Intensity-dependent Rabi model with a Kerr term: can a converged truncation be trusted?

A doublet (σz = ±1, σ₊ = σ₋† = |↑⟩⟨↓|) couples to an untruncated oscillator a. In units of a's quantum,
H = a†a + 2.5σz + 0.0005a†²a² + 0.55(a√(a†a) + √(a†a)a†)(σ₊ + σ₋).
Among the states that H connects to |0,↓⟩ (no quanta), the lowest level seems to settle when a few are kept. Is that plateau the sector's ground energy?

Bounds are rounded outwards (lower ones down, upper ones up). Gaps and percentages come from the printed numbers.

a√(a†a)σ₊ annihilates |0,↓⟩, and √(a†a)a†σ₊ and √(a†a)a†σ₋ alternately generate |0,↓⟩, |1,↑⟩, |2,↓⟩, |3,↑⟩, |4,↓⟩, …. In this chain d(n) = ⟨n|H|n⟩ and β(n) = ⟨n−1|H|n⟩², counting sites from 0.
|2j,↓⟩: d(2j) = 2j − 2.5 + 0.0005(2j)(2j−1) = 0.002j² + 1.999j − 2.5, β(2j) = 0.3025(2j)².
|2j+1,↑⟩: d(2j+1) = (2j+1) + 2.5 + 0.0005(2j+1)(2j) = 0.002j² + 2.001j + 3.5, β(2j+1) = 0.3025(2j+1)².
Thus d = −2.5, 3.5, −0.499, 5.503, 1.506, 7.51, 3.515, 9.521, … and β = 0, 0.3025, 1.21, 2.7225, 4.84, 7.5625, 10.89, 14.8225, ….

Cut after sites 1, 2, 3, 4, 6 and 8, the chain gives the upper bounds −2.549999, −2.555332, −2.556511, −2.556770, −2.556868 and −2.556879.

Further along, a flat wave of alternating sign has about this energy:
n | (d(n) + d(n+1))/2 | β(n+1) | β(n+2) | mean d minus both √β
2 | 2.502 | 2.7225 | 4.84 | −1.35
4 | 4.508 | 7.5625 | 10.89 | −1.54
10 | 10.55 | 36.6025 | 43.56 | −2.10
20 | 20.7 | 133.4025 | 146.41 | −2.95
40 | 41.3 | 508.5025 | 533.61 | −4.35
100 | 105.5 | 3085.8025 | 3147.21 | −6.15
200 | 220.5 | 12221.3025 | 12343.21 | −1.15
400 | 480.5 | 48642.3025 | 48885.21 | 38.9

For any weight q > 0, a link can lower the energy by at most qψ(n)² + (β/q)ψ(n−1)², by a completed square. So H ≥ diag R, with R(n) = d(n) − q(n) − β(n+1)/q(n+1) and q(0) = 0. The weights q(2j) = 0.55(2j) and q(2j+1) = 0.55(2j+1) give
R(2j) = 0.002j² + 1.999j − 2.5 − 0.55(2j) − 0.55(2j+1) = 0.002j² − 0.201j − 3.05,
R(2j+1) = 0.002j² + 2.001j + 3.5 − 0.55(2j+1) − 0.55(2j+2) = 0.002j² − 0.199j + 1.85.
So the lowest energy is E ≥ R(100) = −8.1.

Now keep up to 173 sites exact. Positive Schur pivots on those sites prove each lower bound. With S = d(0) − E ≈ 2.96:
last site kept | lower (pivots) | upper (chain cut there) | gap/S | time
21 | −8.10 (tail) | −2.55 | 1.9 | 5 ms
41 | −8.10 (tail) | −2.96 | 1.7 | 9 ms
69 | −8.10 (tail) | −4.31 | 1.3 | 8 ms
101 | −8.10 (tail) | −5.19 | 0.98 | 10 ms
135 | −7.47 (tail) | −5.45 | 0.68 | 20 ms
172 | −5.4634448 | −5.4634419 | 9.8e-7 | 20 ms
(tail): set by the least R further out.

So the plateau is misleading: E lies at least 2.90 below −2.556879. The last trial state peaks on site 98, |98,↓⟩, with ⟨a†a⟩ ≈ 99.4 and ⟨σz⟩ ≈ −0.023, where the chain cut after site 8 has ⟨a†a⟩ ≈ 0.0217 and ⟨σz⟩ ≈ −0.978 (uncertified). The first bound is short by 89% of S.